A lower bound worked in full for H₂PNH₂⁺, (3e, 3o)

The model geometry is Cs, with these bond lengths in Å: P–N 1.65; N–H1, N–H2 1.02; P–H3, P–H4 1.41. Angles: H1–N–P 121°, H3–P–N 105°. Dihedrals: H1–N–P–H3 157°, H2–N–P–H3 −43°. H is the Coulomb Hamiltonian of 3 electrons in the 3 natural orbitals of a ²A′ CASSCF/cc-pVDZ solution, with 11 inner orbitals (8 a′, 3 a″) kept full.

Orbitals (Cs labels; main atomic weights; outer means beyond the valence shells):
1 (a′): π(P–N); N 2p 57%, P 3p 28%
2 (a′): π*(P–N); P 3p 51%, N 2p 28%
3 (a′): partly outer

With E_pq = Σ_σ a†_pσ a_qσ, and leaving out the constant energy of the nuclei and inner orbitals, H = Σ h_pq E_pq + ½ Σ (pq|rs)(E_pq E_rs − δ_qr E_ps). The integrals below, rounded to whole millihartrees (mEh), define this finite model, whose lower bounds say nothing about the continuum. Those not related to them by permutation symmetry are zero.
h₁₁ = −1691, h₂₂ = −1298, h₃₃ = −886, h₁₂ = −65, h₁₃ = −42, h₂₃ = −114
(11|11) = 527, (22|22) = 417, (33|33) = 532, (11|22) = 387, (11|33) = 513, (22|33) = 402
(12|12) = 103, (13|13) = 101, (23|23) = 75
(11|12) = 78, (11|13) = 51, (11|23) = 93, (12|13) = 68, (12|22) = −23, (12|23) = 67, (12|33) = 68, (13|22) = 24, (13|23) = 42, (13|33) = 70, (22|23) = −3, (23|33) = 85

Enclose its lowest doublet energy E by a trial state and a certificate short enough to check.

Energy bounds are rounded outwards (lower ones down, upper ones up), and floors on eigenvalues and the certificate's constant are rounded down. Gaps come from the printed energies.

The determinant Φ with occupations |210⟩ has E₀ = 2h₁₁ + h₂₂ + (11|11) + 2(11|22) − (12|12) = −3482. These orthogonal functions have its spin:
E₃₁²Φ/2, with coupling to Φ (13|13) = 101, lies −2h₁₁ + 2h₃₃ − (11|11) + (33|33) − 2(11|22) + 2(22|33) + (12|12) − (23|23) = 1673 above it
E₂₁E₃₂Φ, with squared norm 2 and coupling to Φ −h₁₃ − (11|13) + 2(12|23) − (13|22) = 101
E₂₁E₃₁Φ, with coupling to Φ (12|13) = 68
E₃₁E₃₂Φ, with coupling to Φ (13|23) = 42
On Φ and these, H − E₀ has the lower triangle [0; 101, 1673; 101, −119, 1848; 68, −32, 82, 1146; 42, −29, 132, −67, 1476]. The coefficients 1, −0.07, −0.05, −0.06, −0.03 give E ≤ −3482 − 17.2251/1.0144 ≤ −3498.98. Full CI, which is numerically exact, gives E ≤ −3500.856, so the correlation energy E₀ − E is 18.856 mEh.

On 3 electrons, H is a sum over pairs of K = (h + h′)/2 + v, where h and h′ act on the pair's two electrons and v is their repulsion. A doublet has on average 1.5 singlet and 1.5 triplet pairs. Each costs at least K's lowest eigenvalue for its spin (the D condition). The normalized pair 11 has 2×(−1691)/2 + 527 = −1164.0, and 12 has (−1691 − 1298)/2 + 387 ± 103. Here are K's blocks, as rounded lower triangles, each with a floor on its eigenvalues that was proved by exact elimination.
Singlet 11, 12, 13, 22, 23, 33: [−1164.0; 64.3, −1004.5; 42.4, 104.0, −674.5; 103.0, −78.5, 94.8, −881.0; 96.2, 70.0, 77.5, −84.9, −615.0; 101.0, 59.4, 69.3, 75.0, 39.6, −354.0] ≥ −1248.7
Triplet 12, 13, 23: [−1210.5; −32.0, −876.5; 64.0, −6.5, −765.0] ≥ −1222.3
So E ≥ −1.5×1248.7 − 1.5×1222.3 = −3706.5, a gap of 1091% of the correlation energy.

Holes give the Q condition. The full shell has the Fock elements F₁₁ = −1691 + 527 + 2×387 − 103 + 2×513 − 101 = 432, F₂₂ = −1298 + 417 + 2×387 − 103 + 2×402 − 75 = 519, F₃₃ = −886 + 532 + 2×513 − 101 + 2×402 − 75 = 1300, F₁₂ = 84, F₁₃ = 60 and F₂₃ = 86, and the energy tr(h + F) = −1624. Its 3 holes have −F for h and the same repulsion, and form 1.5 singlet and 1.5 triplet pairs.
Singlet 11, 12, 13, 22, 23, 33: [95.0; 50.9, 14.5; 29.7, 118.0, −252.0; 103.0, −91.9, 94.8, −102.0; 96.2, 61.0, 68.0, −65.1, −432.5; 101.0, 59.4, 56.6, 75.0, 59.4, −768.0] ≥ −799.3
Triplet 12, 13, 23: [−191.5; −18.0, −454.0; 73.0, −16.0, −582.5] ≥ −596.8
So E ≥ −1624 − 1.5×799.3 − 1.5×596.8 ≥ −3718.2, a gap of 1153%.

Subtracting squares first does better. Let γ_pq = ⟨E_pq⟩ and Γ_pq,rs = Σ_στ ⟨a†_pσ a†_qτ a_sτ a_rσ⟩ = Γ_qp,sr = Γ_rs,pq in a real state, so that ⟨H⟩ = Σ h_pq γ_pq + ½ Σ (pr|qs) Γ_pq,rs. ‖B‖² is ⟨B†B⟩ summed over any spin components, P†_pq = a†_p↑a†_q↓ + a†_q↑a†_p↓ (one term if p = q), and σ_pq = a†_p σ a_q with Pauli's matrices.
s₁ = ‖P†₁₁ + 0.6P†₁₂ + 0.12P†₂₃ + 0.1P†₃₃‖² = 1.7588 − 1.36γ₁₁ − 0.3744γ₂₂ − 0.0244γ₃₃ − 1.2γ₁₂ − 0.144γ₁₃ − 0.024γ₂₃ + 0.5Γ₁₁,₁₁ + 0.36Γ₁₂,₁₂ + 0.36Γ₁₂,₂₁ + 0.0144Γ₂₃,₂₃ + 0.0144Γ₂₃,₃₂ + 0.005Γ₃₃,₃₃ + 1.2Γ₁₁,₁₂ + 0.24Γ₁₁,₂₃ + 0.1Γ₁₁,₃₃ + 0.144Γ₁₂,₂₃ + 0.144Γ₁₂,₃₂ + 0.12Γ₁₂,₃₃ + 0.024Γ₂₃,₃₃
s₂ = ‖P†₁₂ + 0.45P†₁₃ + 0.12P†₂₃ + 0.03P†₃₃‖² = 2.4347 − 1.2025γ₁₁ − 1.0144γ₂₂ − 0.2178γ₃₃ − 0.108γ₁₂ − 0.267γ₁₃ − 0.9072γ₂₃ + Γ₁₂,₁₂ + Γ₁₂,₂₁ + 0.2025Γ₁₃,₁₃ + 0.2025Γ₁₃,₃₁ + 0.0144Γ₂₃,₂₃ + 0.0144Γ₂₃,₃₂ + 0.00045Γ₃₃,₃₃ + 0.9Γ₁₂,₁₃ + 0.24Γ₁₂,₂₃ + 0.9Γ₁₂,₃₁ + 0.24Γ₁₂,₃₂ + 0.06Γ₁₂,₃₃ + 0.108Γ₁₃,₂₃ + 0.108Γ₁₃,₃₂ + 0.027Γ₁₃,₃₃ + 0.0072Γ₂₃,₃₃
s₃ = ‖P†₂₂ + 0.27P†₁₁ + 0.02P†₃₃‖² = 1.0733 − 0.0729γ₁₁ − γ₂₂ − 0.0004γ₃₃ + 0.03645Γ₁₁,₁₁ + 0.5Γ₂₂,₂₂ + 0.0002Γ₃₃,₃₃ + 0.27Γ₁₁,₂₂ + 0.0054Γ₁₁,₃₃ + 0.02Γ₂₂,₃₃
s₄ = ‖P†₁₁ + 0.27P†₁₃ + 0.08P†₃₃ + 0.04P†₂₃‖² = 1.1554 − 1.0729γ₁₁ − 0.0016γ₂₂ − 0.0809γ₃₃ − 0.0216γ₁₂ − 0.5832γ₁₃ − 0.0064γ₂₃ + 0.5Γ₁₁,₁₁ + 0.0729Γ₁₃,₁₃ + 0.0729Γ₁₃,₃₁ + 0.0016Γ₂₃,₂₃ + 0.0016Γ₂₃,₃₂ + 0.0032Γ₃₃,₃₃ + 0.54Γ₁₁,₁₃ + 0.08Γ₁₁,₂₃ + 0.08Γ₁₁,₃₃ + 0.0216Γ₁₃,₂₃ + 0.0216Γ₁₃,₃₂ + 0.0432Γ₁₃,₃₃ + 0.0064Γ₂₃,₃₃
s₅ = ‖σ₁₁ + 0.82σ₁₂ − 0.03σ₃₂ − 0.02σ₃₁‖² = 3.0012γ₁₁ + 2.0199γ₂₂ + 4.9236γ₁₂ − 3Γ₁₁,₁₁ − 1.3448Γ₁₂,₁₂ − 0.6724Γ₁₂,₂₁ − 0.0008Γ₁₃,₁₃ − 0.0004Γ₁₃,₃₁ − 0.0018Γ₂₃,₂₃ − 0.0009Γ₂₃,₃₂ − 4.92Γ₁₁,₁₂ + 0.12Γ₁₁,₁₃ + 0.0984Γ₁₁,₂₃ + 0.06Γ₁₂,₁₃ + 0.0492Γ₁₂,₂₃ + 0.12Γ₁₂,₃₁ + 0.0984Γ₁₂,₃₂ − 0.0024Γ₁₃,₂₃ − 0.0012Γ₁₃,₃₂

In ⟨H⟩ − 328.1s₁ − 132s₂ − 364.7s₃ − 296.6s₄ − 41.2s₅, these coefficients change:
constant: −1.7588×328.1 − 2.4347×132 − 1.0733×364.7 − 1.1554×296.6 ≥ −1632.57
γ₁₁: −1691 + 1.36×328.1 + 1.2025×132 + 0.0729×364.7 + 1.0729×296.6 − 3.0012×41.2 ≈ −864.89
γ₂₂: −1298 + 0.3744×328.1 + 1.0144×132 + 364.7 + 0.0016×296.6 − 2.0199×41.2 ≈ −759.3
γ₃₃: −886 + 0.0244×328.1 + 0.2178×132 + 0.0004×364.7 + 0.0809×296.6 ≈ −825.1
γ₁₂: −130 + 1.2×328.1 + 0.108×132 + 0.0216×296.6 − 4.9236×41.2 ≈ 81.53
γ₁₃: −84 + 0.144×328.1 + 0.267×132 + 0.5832×296.6 ≈ 171.47
γ₂₃: −228 + 0.024×328.1 + 0.9072×132 + 0.0064×296.6 ≈ −98.48
Γ₁₁,₁₁: 263.5 − 0.5×328.1 − 0.03645×364.7 − 0.5×296.6 + 3×41.2 ≈ 61.46
Γ₁₂,₁₂: 387 − 0.36×328.1 − 132 + 1.3448×41.2 ≈ 192.29
Γ₁₂,₂₁: 103 − 0.36×328.1 − 132 + 0.6724×41.2 ≈ −119.41
Γ₁₃,₁₃: 513 − 0.2025×132 − 0.0729×296.6 + 0.0008×41.2 ≈ 464.68
Γ₁₃,₃₁: 101 − 0.2025×132 − 0.0729×296.6 + 0.0004×41.2 ≈ 52.66
Γ₂₂,₂₂: 208.5 − 0.5×364.7 = 26.15
Γ₂₃,₂₃: 402 − 0.0144×328.1 − 0.0144×132 − 0.0016×296.6 + 0.0018×41.2 ≈ 394.97
Γ₂₃,₃₂: 75 − 0.0144×328.1 − 0.0144×132 − 0.0016×296.6 + 0.0009×41.2 ≈ 67.94
Γ₃₃,₃₃: 266 − 0.005×328.1 − 0.00045×132 − 0.0002×364.7 − 0.0032×296.6 ≈ 263.28
Γ₁₁,₁₂: 156 − 1.2×328.1 + 4.92×41.2 ≈ −35.02
Γ₁₁,₁₃: 102 − 0.54×296.6 − 0.12×41.2 ≈ −63.11
Γ₁₁,₂₂: 103 − 0.27×364.7 ≈ 4.53
Γ₁₁,₂₃: 136 − 0.24×328.1 − 0.08×296.6 − 0.0984×41.2 ≈ 29.47
Γ₁₁,₃₃: 101 − 0.1×328.1 − 0.0054×364.7 − 0.08×296.6 ≈ 42.49
Γ₁₂,₁₃: 186 − 0.9×132 − 0.06×41.2 ≈ 64.73
Γ₁₂,₂₃: 134 − 0.144×328.1 − 0.24×132 − 0.0492×41.2 ≈ 53.05
Γ₁₂,₃₁: 136 − 0.9×132 − 0.12×41.2 ≈ 12.26
Γ₁₂,₃₂: 48 − 0.144×328.1 − 0.24×132 − 0.0984×41.2 ≈ −34.98
Γ₁₂,₃₃: 84 − 0.12×328.1 − 0.06×132 ≈ 36.71
Γ₁₃,₂₃: 136 − 0.108×132 − 0.0216×296.6 + 0.0024×41.2 ≈ 115.44
Γ₁₃,₃₂: 84 − 0.108×132 − 0.0216×296.6 + 0.0012×41.2 ≈ 63.39
Γ₁₃,₃₃: 140 − 0.027×132 − 0.0432×296.6 ≈ 123.62
Γ₂₂,₃₃: 75 − 0.02×364.7 ≈ 67.71
Γ₂₃,₃₃: 170 − 0.024×328.1 − 0.0072×132 − 0.0064×296.6 ≈ 159.28
Sharing each, unrounded, among its equal moments gives new integrals, and a new K.
Singlet 11, 12, 13, 22, 23, 33: [−741.98; 4.07, −739.22; 16.00, 13.87, −327.65; 4.53, −3.70, 94.75, −707.00; 20.84, 51.90, 109.79, −39.06, −329.29; 42.49, 25.96, 148.04, 67.71, 77.81, −298.55] ≥ −746.48
Triplet 12, 13, 23: [−500.40; 1.62, −432.98; 1.15, 46.41, −465.17] ≥ −500.44
So E ≥ −1632.57 − 1.5×746.48 − 1.5×500.44 = −3502.95, a gap of 11%, and with the short trial state −3502.95 ≤ E ≤ −3498.98.

What each square buys, with the weights optimized afresh each time:
square | E ≥ with those up to it | E ≥ with all but it
s₁ | −3647.8 | −3608.2
s₂ | −3559.1 | −3587.7
s₃ | −3525.2 | −3547.5
s₄ | −3511.2 | −3525.2
s₅ | −3503.0 | −3511.2

A semidefinite program over all squares of aa, a†a† and a†a (DQG) certifies −3501.288 (a gap of 2.3%, in 0.01 s). Adding T1 and T2′, the sums of two squares of cubic operators whose three-electron terms cancel, gives −3500.857 (exact but for rounding).